17 electrons in a two-dimensional parabolic dot

N = 17 electrons have H = Σ½(pᵢ² + rᵢ²) + ΣV(rᵢⱼ) on ℝ², in oscillator units, with V = 1/r for each of 136 pair distances r. The ratio of the oscillator length to the effective Bohr radius is thus 1. E is the ground-state energy.

Bounds are rounded outwards (lower ones down, upper ones up), and the constants in the Onsager bound in the safe direction. Gaps come from the printed numbers.

Filling shells gives 2 × 1 + 4 × 2 + 6 × 3 + 5 × 4 = 48 for V = 0, of which 47 is internal. Keeping fractions x of the internal kinetic energy and y of the trap leaves 47√(xy).

Tangent: convexity in r² gives 1/r ≥ 3/(2 × 3.05) − r²/(2 × 3.05³). Over 136 pairs that uses 17 × 1/3.05³ = 0.59917 of the trap, so E ≥ 1 + 47√0.40083 + 204/3.05, at least 97.64.

Pairs: give them 0.2 of the kinetic energy and 0.7 of the trap, as 0.4p²/17 + 0.7r²/34 + 1/r each. Its levels are certified to be at least 0.5559 if even and 0.5588 if odd, and the Young diagram [2⁸,1] allows the most even pairs, (136 − 56)/2 = 40. So E ≥ 1 + 47√(0.8 × 0.3) + 40 × 0.5559 + 96 × 0.5588 ≥ 99.90. Giving them everything, as Hall and Post do, yields 95.86.

Onsager: centre a countercharge 17 on the centre of mass, ρ = 0, with surface density ∝ √(4² − ρ²). In the plane its potential is at least 12.75π(1 − ρ²/32)/4, and its self-energy is 86.7π/4. Spreading each electron on a sphere of radius 4/√51 costs at most √51/4. As field energy is positive, ΣV + 0.62587 × ½Σρᵢ² ≥ 1 × (102.141 − 30.352) up to rounding, so E ≥ 1 + 47√0.37413 + 71.789, at least 101.53.

From above, average the C(8, 5) determinants of least quanta at internal frequency Ω. By relative quanta q, with 1/r in units of √(πΩ/2):
q | pairs | ⟨1/r⟩ | product
0 | 259/16 | 1 | 16.188
1 | 12021/224 | 1/2 | 26.833
2 | 3543/224 | 1/2 | 7.908
3 | 3777/112 | 3/8 | 12.646
4 | 95/14 | 3/8 | 2.545
5 | 2025/224 | 5/16 | 2.825
6 | 25/32 | 5/16 | 0.244
The sum is 69.189, so the energy is 1 + 23.5(Ω + 1/Ω) + 86.716√Ω, and Ω = 0.53 gives E ≤ 120.93.

Relative to the shift 120.93 − 48, the gaps are 32% for the tangent, 29% for pairs and 27% for Onsager, so 101.53 ≤ E ≤ 120.93.

For other N:
N | free | tangent point | tangent bound | radius | Onsager | Ω | upper
8 | 16 | 2.5 | 28.27 | 3.4 | 26.90 | 0.6 | 34.15
16 | 44 | 3 | 88.44 | 3.95 | 91.35 | 0.54 | 109.32
18 | 52 | 3.1 | 107.11 | 4.05 | 112.10 | 0.53 | 132.94
34 | 134 | 3.7 | 304.69 | 4.8 | 339.75 | 0.48 | 385.91